Effective mass along ∇x from the ground state's density, in a simple cubic lattice with space group Pm3̄n

In the infinite continuum, H = −∇² + (∇²√ρ)/√ρ has ground state √ρ, where

ρ = 1 − 0.2 C₁
C₁ = cos 2x cos y − cos 2x cos z + cyclic

For small k along ∇x the lowest band is φ|k|². Bound φ = m/m*, which is also a mean-field condensate's superfluid fraction at this density. “+ cyclic” adds the two images, under x → y → z → x, of all the terms before it in its sum.

Bounds are rounded outwards (lower ones down, upper ones up). Percentages come from the printed numbers.

For periodic u, the state √ρ exp(iκ(x + u)) has energy κ²J, where J = ⟨ρ|∇(x + u)|²⟩ is a mean over the cell. The best u is exact to order κ², so φ = min J. Subdividing the cell proves 0.19 ≤ ρ ≤ 1.81, so φ ≥ 0.19. By Cauchy–Schwarz, any conserved current also gives a lower bound. A uniform one gives φ ≥ 1/⟨1/ρ⟩ ≥ 0.91, and straight streamlines (Leggett) the mean of each line's harmonic mean, φ ≥ 0.95. At fixed x, ρ averages to 1, so no u(x) improves on φ ≤ 1.

Any u has a residual r = ∇·ρ∇(x + u), and correcting it would lower J by exactly ⟨r (−∇·ρ∇)⁻¹ r⟩. Replacing ρ there by its extremes puts the minimum between J − R/0.19 and J − R/1.81, where R = ⟨r (−∇²)⁻¹ r⟩. These 19 waves are needed, with −∇²f = tf:

wave | t | mean square
f₁ = sin 2x cos y − sin 2x cos z | 5 | 1/2
f₂ = sin x cos 2y − sin x cos 2z | 5 | 1/2
f₃ = sin x cos y + sin x cos z | 2 | 1/2
f₄ = sin 2x | 4 | 1/2
f₅ = sin 2x cos y cos z | 6 | 1/8
f₆ = sin x cos 2y cos z + sin x cos y cos 2z | 6 | 1/4
f₇ = sin 2x cos 2y + sin 2x cos 2z | 8 | 1/2
f₈ = sin 3x cos y + sin 3x cos z | 10 | 1/2
f₉ = sin x cos 3y + sin x cos 3z | 10 | 1/2
f₁₀ = sin 2x cos 2y cos 2z | 12 | 1/8
f₁₁ = sin 3x cos 2y cos z + sin 3x cos y cos 2z | 14 | 1/4
f₁₂ = sin 2x cos 3y cos z + sin 2x cos y cos 3z | 14 | 1/4
f₁₃ = sin x cos 3y cos 2z + sin x cos 2y cos 3z | 14 | 1/4
f₁₄ = sin 4x | 16 | 1/2
f₁₅ = sin 4x cos y cos z | 18 | 1/8
f₁₆ = sin 3x cos 3y + sin 3x cos 3z | 18 | 1/2
f₁₇ = sin x cos 4y cos z + sin x cos y cos 4z | 18 | 1/4
f₁₈ = sin 4x cos 2y + sin 4x cos 2z | 20 | 1/2
f₁₉ = sin 2x cos 4y + sin 2x cos 4z | 20 | 1/2

∇x·∇C₁ = −2 f₁ + f₂. So u = 0 has r = 0.4 f₁ − 0.2 f₂ and R = 0.4²×(1/2)/5 + 0.2²×(1/2)/5 ≈ 0.02000, giving 0.894 ≤ φ ≤ 0.989, which gains nothing from below. Next vary u in f₁ and f₂.

−∇·(C₁∇f₁) = −(1/4) f₃ + 3 f₅ + (3/2) f₆ − 2 f₇ − (5/4) f₈ − (5/4) f₉ − 6 f₁₀ + (7/2) f₁₁ + (7/2) f₁₂ + 4 f₁₄ − 9 f₁₅ − (9/4) f₁₆ + (5/2) f₁₈
−∇·(C₁∇f₂) = (1/4) f₃ − f₄ + (5/4) f₈ − (5/4) f₉ + 6 f₁₀ − (7/2) f₁₁ − (7/2) f₁₃ + (9/4) f₁₆ + (9/2) f₁₇ − (5/2) f₁₉

With coefficients c₁ and c₂, J = 1 − 0.4 c₁ + 0.2 c₂ + 2.5 c₁² + 2.5 c₂². Near its minimum, u = 0.08 f₁ − 0.04 f₂ has J ≈ 0.98000 and
r = −0.006 f₃ + 0.008 f₄ + 0.048 f₅ + 0.024 f₆ − 0.032 f₇ − 0.03 f₈ − 0.01 f₉ − 0.144 f₁₀ + 0.084 f₁₁ + 0.056 f₁₂ + 0.028 f₁₃ + 0.064 f₁₄ − 0.144 f₁₅ − 0.054 f₁₆ − 0.036 f₁₇ + 0.04 f₁₈ + 0.02 f₁₉.
Then R ≈ 0.00104 (its largest parts being 21% from f₁₀, 14% from f₁₅ and 12% from f₁₄), so 0.9745 ≤ φ ≤ 0.9795. The best u has the symmetry of ∇x·∇ρ, and all such waves up to a cutoff give:

symmetrized waves in u | J ≤ | φ ≥ | φ ≤ | width/(1 − φ) | time
4 with t ≤ 5 | 0.9800 | 0.9746 | 0.9795 | 23% | 0.9 ms
10 with t ≤ 10 | 0.9798 | 0.9752 | 0.9794 | 20% | 0.8 ms
24 with t ≤ 18 | 0.97894 | 0.97813 | 0.97886 | 3.4% | 0.9 ms
53 with t ≤ 33 | 0.97878 | 0.97861 | 0.97876 | 0.71% | 1 ms
118 with t ≤ 54 | 0.978734 | 0.978718 | 0.978732 | 0.066% | 3 ms
260 with t ≤ 96 | 0.9787292 | 0.9787279 | 0.9787290 | 0.0052% | 14 ms
573 with t ≤ 162 | 0.97872877 | 0.97872871 | 0.97872876 | 0.00024% | 18 ms

So 1.02173353 ≤ m*/m ≤ 1.02173360. Second order in ρ − 1 gives 1 − 0.02000, which is provably too high, by about 6.0% of 1 − φ.

Changing the modulation gives:

ρ | second order | certified φ
1 − 0.1 C₁ | 0.9950 | [0.9949, 0.9950]